Electrons at fillings 1/7, 1/3 and 1/2 of graphene's N = 1 Landau level, with softened Coulomb repulsion

Spin-polarized electrons on the infinite plane are confined to graphene's N = 1 Landau level, with ν particles per flux quantum. Lengths are in magnetic lengths ℓ, and energies in e²/ℓ. The Coulomb law is softened over a length 1.5. The pair potential is v(r) = 1/√(r² + 2.25), with transform v̂(k) = 2π exp(−1.5k)/k. The level's form factor is F = 1 − (1/4)x, with x = k². We bound ε, the least interaction energy per particle less the uniform mean field, in this projected model.

Bounds are rounded outwards: lower ones and their terms down, and upper ones (the trial states' energies) up. Gaps and percentages come from the printed numbers.

The guiding centres Rⱼ have a structure factor s = ⟨|Σⱼ exp(ik·Rⱼ)|²⟩/N ≥ 0, averaged over angles and without the mean density's peak. Write x = k² and [f] = ∫s f exp(−x/2) dx. A particle has on average aₘ = 2ν − 2(−1)ᵐ + [Lₘ] ≥ 0 partners of relative angular momentum m, with Laguerre's Lₘ(x). The statistics make aₘ = 0 for even m. With U = (1 − (1/4)x)² v̂/(4π), ε = ε₀ + [U]/2, where ε₀ = −½∫U exp(−x/2) dx = −0.22154, rounded down. Since s ≥ 0, any W ≤ U has [W] ≤ [U]. A certificate is a W whose moment the constraints bound from below. Interval arithmetic proves each inequality for all x > 0.

Those are the pair constraints. For three-fermion operators O, ⟨O†O + OO†⟩ ≥ 0 gives matrix conditions on the same unknowns. T2 is for a pair with odd m and a hole with angular momentum j about it, up to some m + j. Its diagonal is aₘ/4 + [ψ] ≥ 1, where ψ = 2(i!/(i + l)!) xˡ Lᵢ⁽ˡ⁾(x)² exp(−x/2), i = min(m, j) and l = |m − j|. T1 is for three particles, up to some total angular momentum, and starts with 3a₁ + a₃ ≥ 16 − 16/(3ν).

ν = 1/7.
W = 0.1091L₀ + 0.0681L₁ + 0.0403L₂ + 0.0232L₃ + 0.0124L₄ + 0.0063L₅ + 0.0026L₆ + 0.0009L₇ = 0.2629 − 0.3213x + 0.3052x²/2 − 0.2193x³/6 + 0.1144x⁴/24 − 0.0408x⁵/120 + 0.0089x⁶/720 − 0.0009x⁷/5040 ≤ U

x | 0.5 | 1.1 | 2 | 4.2 | 7 | 9.8 | 15
U | 0.1874 | 0.0520 | 0.0106 | 0.00003 | 0.0020 | 0.0031 | 0.0029
W | 0.1361 | 0.0519 | 0.0045 | 0.00001 | −0.0079 | 0.0020 | −0.1627

So [W] = 0.1318 − 0.5258ν + 0.0681a₁ + 0.0232a₃ + 0.0063a₅ + 0.0009a₇, and ε ≥ −0.22154 + 0.02834 = −0.19320.

ν = 1/3. Use T2 for m = 1 and j = 2, with ψ = x(2 − x)² exp(−x/2). The optimum with pair constraints alone violates it, with a₁/4 + [ψ] = 0.852.
W = 0.02674L₀ + 0.0141725L₁ + 0.0026L₂ − 0.00012L₄ + 0.00553ψ = 0.0433925 − 0.0188925x + 0.00188x²/2 + 0.00048x³/6 − 0.00012x⁴/24 + 0.00553ψ ≤ U

x | 0.5 | 1 | 2.4 | 4 | 6.6 | 12
U | 0.1874 | 0.0628 | 0.0051 | 0 | 0.0017 | 0.0032
W | 0.0390 | 0.0289 | 0.0050 | −0.0013 | 0.0016 | 0.0031

So [W] = 0.035625 − 0.086785ν + 0.01279a₁ + 0.00553(a₁/4 + [ψ] − 1), and ε ≥ −0.22154 + 0.00334 = −0.21820.

ν = 1/2. No short certificate was found that gains much.

Upper bounds come from Hartree–Fock states. Uniform occupation gives νε₀, and each density wave adds its direct energy less its exchange.

State | ν = 1/7 | ν = 1/3 | ν = 1/2
uniform occupation | −0.0316 | −0.0738 | −0.1107
stripes | −0.1569 (period 6.3) | −0.1871 (period 4.9) | −0.1978 (period 4.7)
triangular Wigner crystal | −0.1839 | −0.2010 | −0.2025
triangular crystal of 2-particle bubbles | −0.1333 | −0.1918 | −0.2022
triangular crystal of 3-particle bubbles | – | −0.1739 | −0.1981

Optimized lower bounds follow, first from the pair constraints up to a given m, and last with one group of them left out.

Constraints | ν = 1/7 | ν = 1/3 | ν = 1/2 | Time
s ≥ 0 alone | −0.2216 | −0.2216 | −0.2216 | –
m ≤ 1 | −0.2167 | −0.2207 | −0.2216 | 0.1 s
m ≤ 3 | −0.2039 | −0.2191 | −0.2216 | 0.1 s
m ≤ 5 | −0.1964 | −0.2191 | −0.2216 | 0.1 s
m ≤ 7 | −0.1931 | −0.2191 | −0.2214 | 0.2 s
m ≤ 11 | −0.1917 | −0.2187 | −0.2214 | 0.2 s
m ≤ 15 | −0.1917 | −0.2186 | −0.2214 | 0.3 s
m ≤ 19 | −0.1916 | −0.2186 | −0.2214 | 0.3 s
pairs and T1 to 15 | −0.1916 | −0.2186 | −0.2186 | 0.3 s
pairs and T2 to 4 | −0.1916 | −0.2182 | −0.2212 | 0.3 s
pairs and T2 to 10 | −0.1916 | −0.2161 | −0.2180 | 0.9 s
pairs and T1 to 15 and T2 to 16 | −0.1915 | −0.2148 | −0.2172 | 2.3 s
m ≤ 19 without the statistics' zeros | −0.1916 | −0.2189 | −0.2216 | –
m ≤ 19 without aₘ ≥ 0 | −0.2213 | −0.2214 | −0.2214 | –

With gaps relative to the best trial state's gain over uniform occupation:
At ν = 1/7, −0.1915 ≤ ε ≤ −0.1839 (5.0%); T1 and T2 close 1.3% of the gap that pairs leave.
At ν = 1/3, −0.2148 ≤ ε ≤ −0.2010 (11%); T1 and T2 close 22% of the gap that pairs leave.
At ν = 1/2, −0.2172 ≤ ε ≤ −0.2025 (16%); T1 and T2 close 22% of the gap that pairs leave.

The first amplitudes at the relaxations' optima are uncertified, and 0 means under 0.0005. They're left out for ν = 1/2.

m | 1 | 3 | 5 | 7
pseudopotential Vₘ | 0.337 | 0.255 | 0.209 | 0.180
ν = 1/7: aₘ with pair constraints | 0 | 0 | 0 | 0
with T1 and T2 | 0 | 0 | 0 | 0
in the best trial state | 0 | 0.01 | 0.10 | 0.39
ν = 1/3: aₘ with pair constraints | 0 | 0.38 | 4.94 | 0.93
with T1 and T2 | 0 | 1.60 | 2.05 | 0.83
in the best trial state | 0.28 | 1.40 | 2.08 | 1.52